The three lowest ¹D° levels of Be²⁺, with all forces screened at κ = 0.04

Two electrons move in continuous space around a fixed nucleus of charge 4. In atomic units,
H = p₁²/2 + p₂²/2 − 4exp(−0.04r₁)/r₁ − 4exp(−0.04r₂)/r₂ + exp(−0.04r₁₂)/r₁₂.
The ¹D° sector has L = 2, odd parity and symmetry in the positions of 1 and 2. It has no s orbitals, so its continuum starts at E∞, the screened 2p energy of Be³⁺. Enclose its lowest levels E₁ ≤ E₂ ≤ E₃, relative to the binding energies Bₖ = E∞ − Eₖ, taking the bound on E₄ from a homotopy.

Bounds and the final ranges are rounded outwards (lower ends down, upper ends up), but Ritz values along the path to the nearest. Gaps, shortfalls and margins come from the printed numbers, unless stated otherwise.

The start. Dropping exp(−0.04r₁₂)/r₁₂ leaves H(0), two electrons in −4exp(−0.04r)/r. Counting nodes in interval arithmetic gives −1.843923586 ≤ E∞ ≤ −1.843923585. Every other orbital with l ≥ 1 lies above −0.74, and twice that exceeds E∞, so below E∞ one electron stays in 2p. Screening raises a level by between 0 and 0.16:
orbital | Coulomb | screened ≥ | Coulomb + 0.16
3d | −0.888889 | −0.736985 | −0.728889
4d | −0.500000 | −0.355646 | −0.340000
5d | −0.320000 | −0.184709 | −0.160000
6d | −0.222222 | −0.097151 | −0.062222
7d | −0.163265 | −0.049278 | −0.003265
8d | −0.125000 | −0.022681 | 0.035000
9d | −0.098765 | −0.008448 | 0.061235
Adding E∞, the lowest ¹D° levels of H(0) are at least −2.58091 (2p3d), −2.19957 (2p4d), −2.02864 (2p5d), −1.94108 (2p6d), −1.89321 (2p7d), −1.86661 (2p8d) and −1.85238 (2p9d).

The homotopy. H(t) = H(0) + t exp(−0.04r₁₂)/r₁₂ increases with t, so a lower bound on a level holds for all later t. Each step picks a t at which level j is still under the known bound ρ on level j + 1, and bounds level j by Temple's inequality, Eⱼ ≥ ⟨H⟩ − σ²/(ρ − ⟨H⟩), for a function of 147 terms with variance σ². It starts from H(0)'s level 7, and rounds each bound down:
t | known | ⟨H(t)⟩ | σ² | new
0.73 | E₇ ≥ −1.85238 | −1.852688 | 7.86e-8 | E₆ ≥ −1.85295
1 | E₆ ≥ −1.85295 | −1.861128 | 1.85e-7 | E₅ ≥ −1.86116
1 | E₅ ≥ −1.86116 | −1.884211 | 3.72e-5 | E₄ ≥ −1.88583
So the index falls from 7 to 4, and that level's Ritz value at t = 1 is −1.88581.

The lowest Ritz values along the path, in the homotopy's space of 147 terms:
t | E₁ | E₂ | E₃ | E₄ | E₅
0 | −2.58091 | −2.19957 | −2.02862 | −1.94107 | −1.89320
0.25 | −2.49891 | −2.15467 | −2.00237 | −1.92524 | −1.88368
0.5 | −2.42009 | −2.11231 | −1.97794 | −1.91074 | −1.87515
0.75 | −2.34459 | −2.07255 | −1.95536 | −1.89759 | −1.86764
1 | −2.27259 | −2.03544 | −1.93467 | −1.88581 | −1.86113

Temple and Lehmann. Take the bound on E₄ as ρ = −1.88583. No level lies between E₃ and ρ, so (H − E₃)(H + 1.88583) ≥ 0. Any ψ with ⟨H⟩ < −1.88583 and variance σ² then gives E₃ ≥ ⟨H⟩ − σ²/(−1.88583 − ⟨H⟩). Temple's bound uses the third Rayleigh–Ritz function, and Lehmann's the function that maximizes the right-hand side, among
ψ = [Aw₂P(Ω) + Aw₁P(Ω − 2)] exp(−2r₁ − 0.78r₂) + Aw₂P(Ω − 2) exp(−3r₁ − 3r₂) + (1 ↔ 2),
where wⱼ = xⱼ + iyⱼ, A = w₁z₂ − z₁w₂, and each P(n) is any polynomial of degree n in r₁, r₂, r₁₂ (absent for n < 0). The table gives the Ritz upper bound, that function's variance, the two lower bounds, and the gap from Lehmann to Ritz.
Ω | terms | Ritz | σ² | Temple | Lehmann | gap/B₃ | seconds
1 | 4 | −0.830 | 0.769 | – | – | – | 0.08
2 | 12 | −1.899 | 0.0169 | −3.2 | −2.05 | 1.7 | 0.4
3 | 28 | −1.929 | 0.00499 | −2.05 | −1.952 | 0.25 | 0.7
4 | 55 | −1.9339 | 9.24e-4 | −1.954 | −1.9355 | 0.018 | 1
5 | 96 | −1.93459 | 1.53e-4 | −1.9378 | −1.93476 | 0.0019 | 2
6 | 154 | −1.934664 | 1.71e-5 | −1.93502 | −1.934677 | 1.4e-4 | 5
Up to Ω = 1 the Ritz value exceeds −1.88583, so no lower bound is given. Interval arithmetic certifies −1.934677 ≤ E₃ ≤ −1.934664, and the upper bound gives the scale B₃ ≈ 0.09074.

A certificate of 10 terms:
ψ = (1 − 0.27r₂ + 0.094r₁₂ − 0.04r₂² − 0.037r₂r₁₂ + 0.008r₂³ + 0.0032r₂²r₁₂) Aw₂ exp(−2r₁ − 0.78r₂) + (−0.061 + 0.011r₂) Aw₁ exp(−2r₁ − 0.78r₂) + (0.75r₁) Aw₂ exp(−3r₁ − 3r₂) + (1 ↔ 2)
has ⟨H⟩ ≈ −1.9261 and σ² ≈ 0.00122. Subtracting 0.00122/0.04027 gives E₃ ≥ −1.957, which is 0.25 B₃ short of the upper bound. Refitting without each term in turn, with unrounded coefficients, multiplies the shortfall by 2.7, 1.4, 1.9, 1.2, 1.9, 3.4, 1.8, 1.2, 1.1, 1.1.

Where the slack in E₃ is. By quadrature, each range of the larger distance holds these shares of the Ritz function's probability and variance:
max(r₁, r₂) | probability at Ω = 5 | σ² at Ω = 2 | σ² at Ω = 5
below 0.5 | < 0.1% | 4.7% | 37.7%
0.5 to 2 | 2.6% | 63.3% | 32.9%
2 to 10 | 22.8% | 23.8% | 21.4%
10 to 30 | 74.6% | 8.2% | 8.0%
above 30 | < 0.1% | < 0.1% | < 0.1%

Level 2. The lower bound on E₃, rounded down, now serves as ρ = −1.935, with
ψ = [Aw₂P(Ω) + Aw₁P(Ω − 2)] exp(−2r₁ − 0.98r₂) + Aw₂P(Ω − 2) exp(−3r₁ − 3r₂) + (1 ↔ 2).
Ω | terms | Ritz | σ² | Temple | Lehmann | gap/B₂ | seconds
1 | 4 | −2.004 | 0.0134 | −2.20 | −2.20 | 1.0 | 0.07
2 | 12 | −2.031 | 0.00388 | −2.072 | −2.045 | 0.073 | 0.3
3 | 28 | −2.03518 | 4.34e-4 | −2.0396 | −2.03582 | 0.0033 | 0.6
4 | 55 | −2.035423 | 4.48e-5 | −2.03587 | −2.035492 | 3.6e-4 | 1
5 | 96 | −2.0354380 | 2.54e-6 | −2.035464 | −2.0354433 | 2.8e-5 | 3
6 | 154 | −2.03543864 | 1.66e-7 | −2.0354403 | −2.03543913 | 2.6e-6 | 6
At Ω = 2, by the unrounded values, Lehmann gives up about 0.0022 in ⟨H⟩ to cut σ² from 0.00388 to 0.00147. So −2.03543913 ≤ E₂ ≤ −2.03543864, and the upper bound gives the scale B₂ ≈ 0.1915.

A certificate of 9 terms:
ψ = (1 − 0.35r₂ + 0.11r₁₂ + 0.062r₂² − 0.035r₂r₁₂ + 0.0021r₁r₁₂ − 0.011r₂³ − 0.00047r₁r₂r₁₂ + 0.001r₂r₁₂²) Aw₂ exp(−2r₁ − 0.98r₂) + (1 ↔ 2)
has ⟨H⟩ ≈ −2.03484 and σ² ≈ 3.38e-4. Subtracting 3.38e-4/0.09984 gives E₂ ≥ −2.0383, which is 0.015 B₂ short of the upper bound. Refitted without each term in turn, the shortfall grows by factors of 25, 8.5, 5.1, 2.7, 2.9, 1.1, 5.5, 1.1, 1.4.

What mattered for E₂. With the space at Ω = 5 restricted in one way at a time, the unrounded bounds lie this far from the unrounded Ritz value at Ω = 6, in units of B₂:
restriction | terms | Ritz above | Lehmann below
full space | 96 | 3.0e-6 | 2.4e-5
without exp(−3r₁ − 3r₂) | 76 | 1.0e-5 | 1.1e-4
no r₁₂ in P | 41 | 0.0022 | 0.034
even powers of r₁₂ in P | 60 | 1.4e-4 | 0.0093
P linear in r₁₂ | 68 | 1.2e-5 | 6.0e-4
P quadratic in r₁₂ | 84 | 3.2e-6 | 4.0e-5
only the factor Aw₂ | 76 | 3.7e-6 | 4.8e-5

Level 1. The lower bound on E₂, rounded down, now serves as ρ = −2.036, with
ψ = [Aw₂P(Ω) + Aw₁P(Ω − 2)] exp(−2r₁ − 1.3r₂) + Aw₂P(Ω − 2) exp(−3r₁ − 3r₂) + (1 ↔ 2).
Ω | terms | Ritz | σ² | Temple | Lehmann | gap/B₁ | seconds
0 | 1 | −2.251 | 0.0183 | −2.337 | −2.337 | 0.20 | 0.06
1 | 4 | −2.2704 | 0.00284 | −2.283 | −2.2783 | 0.018 | 0.09
2 | 12 | −2.27253 | 1.76e-4 | −2.27328 | −2.27284 | 7.2e-4 | 0.4
3 | 28 | −2.272585 | 1.78e-5 | −2.272661 | −2.272628 | 1.0e-4 | 0.6
4 | 55 | −2.2725882 | 2.04e-6 | −2.2725969 | −2.2725950 | 1.6e-5 | 1
5 | 96 | −2.27258839 | 2.90e-7 | −2.2725897 | −2.27258933 | 2.2e-6 | 3
So −2.27258933 ≤ E₁ ≤ −2.27258839, and the upper bound gives the scale B₁ ≈ 0.4287.

A certificate of 8 terms:
ψ = (1 + 0.12r₁₂ + 0.05r₂² − 0.031r₁r₂ + 0.03r₁r₁₂ − 0.0096r₁₂²) Aw₂ exp(−2r₁ − 1.3r₂) + (−0.026 − 0.019r₁) Aw₁ exp(−2r₁ − 1.3r₂) + (1 ↔ 2)
has ⟨H⟩ ≈ −2.272343 and σ² ≈ 1.25e-4. Subtracting 1.25e-4/0.236343 gives E₁ ≥ −2.27288, which is 6.8e-4 B₁ short of the upper bound. Refitted without each term in turn, the shortfall grows by factors of 170, 17, 28, 5.8, 5.2, 4.2, 1.8, 1.5.

Uncertified moments of three trial functions for E₁, where a cusp is the mean logarithmic slope of ψ/A at contact:
function | Ritz, Ω = 2 | Lehmann, Ω = 2 | Ritz, Ω = 5
⟨r₁⟩ = ⟨r₂⟩ | 2.235 | 2.209 | 2.239
⟨r₁₂⟩ | 3.577 | 3.529 | 3.585
⟨1/r₁₂⟩ | 0.3184 | 0.3219 | 0.3180
cusp in r₁ (Kato's value: −2) | −2.002 | −2.001 | −2.000

What the starting level buys:
start at t = 0 | steps in t | E₄ ≥ | margin over E₃'s upper bound, in B₃
E₄ ≥ −1.94108 | none | −1.94108 | too low
E₅ ≥ −1.89321 | 0.825 | −1.89439 | 0.44
E₆ ≥ −1.86661 | 0.77, 1 | −1.88584 | 0.54
E₇ ≥ −1.85238 | 0.73, 1, 1 | −1.88583 | 0.54

What follows. One unit of energy is about 27.211 eV, and the approximate values come from the lower ends. The last 2 columns show how far each lower bound falls short of the best upper one, divided by that level's scale.
k | Bₖ | ≈ Bₖ in eV | H(0) | Lehmann
1 | 0.42866480 to 0.42866575 | 11.7 | 0.72 | 2.2e-6
2 | 0.19151505 to 0.19151555 | 5.21 | 0.86 | 2.6e-6
3 | 0.090740 to 0.090754 | 2.47 | 1.0 | 1.4e-4
The fourth ¹D° level is bound by at most 0.042.